Proving the ground-state spin of a seven-site cluster with 13 bonds as a hopping varies

The seven sites have one orbital each, and the 13 bonds are 1–2–3–4–5–6, 1–3, 1–4, 2–4, 2–5, 2–6, 2–7, 4–6 and 4–7. The Hamiltonian is H = −t Σ hᵢⱼ + U Σ nᵢ↑nᵢ↓, where hᵢⱼ = Σσ (c†ᵢσ cⱼσ + h.c.) hops along a bond. Here t = −1 and U = 12, so energies are in units of |t|.

Let H(λ) be this Hamiltonian with the hopping on 2–7 multiplied by λ. E(S) is the finite model's lowest energy with six electrons and total spin S. Which spin is lowest at each point of 0.4 ≤ λ ≤ 1.2?

Lower bounds are rounded down, intervals where the spin is proved are rounded inwards, and those that contain a crossing outwards. Percentages come from the printed intervals.

Values on a grid prove nothing in between, but each E is a minimum of functions linear in λ, and so is concave. It therefore lies above the chord through any two lower bounds, between their points, and below the straight line ⟨H(λ)⟩ of any one trial state, whose slope is that state's hopping energy on the scaled bonds per unit λ. The lower bounds below come from verified Cholesky factorizations (the numbers of multiplets are 490 for S = 0 and 588 for S = 1; 0.7 s in all), and the lines from the lowest state at each point, rounded upwards.

λ | E(0) ≥ | line above E(0) | E(1) ≥ | line above E(1) | other spins ≥
0.4 | −4.3055 | −4.3465 + 0.103λ | −4.2665 | −4.2603 − 0.0152λ | −4.1687
0.7 | −4.3022 | −4.244 − 0.083λ | −4.2999 | −4.159 − 0.2011λ | −4.2307
0.72 | −4.3040 | −4.2349 − 0.0957λ | −4.3041 | −4.1512 − 0.2121λ | −4.2353
0.8 | −4.3137 | −4.1959 − 0.1471λ | −4.3247 | −4.113 − 0.2644λ | −4.2543
1.2 | −4.4245 | −3.9361 − 0.4069λ | −4.4637 | −3.9279 − 0.4464λ | −4.3644

The lines above E(1) from λ = 0.8 and 1.2 meet at λ ≈ 1.017, at a height of −4.3819. The nearest rival chord, under E(0), is at −4.3738 there and clears both ends too, so S = 1 on that whole interval. The points were chosen one at a time, each near the middle of a long stretch that was still open. Using every interval's chords and the lines from its two ends, they decide this much:

point added | proved | share of the range left open
0.4 and 1.2 | S = 0 on (0.4, 0.511); S = 1 on (1.069, 1.2) | 70%
0.8 | S = 0 on (0.4, 0.556); S = 1 on (0.756, 1.2) | 25%
0.7 | S = 0 on (0.4, 0.713); S = 1 on (0.728, 1.2) | 1.9%
0.72 | S = 0 on (0.4, 0.717); S = 1 on (0.721, 1.2) | 0.50%

The singlet and the triplet cross somewhere in 0.717 ≤ λ ≤ 0.721. At λ = 0.72 their lines' slopes are −0.0957 and −0.2121, so raising λ favours the triplet.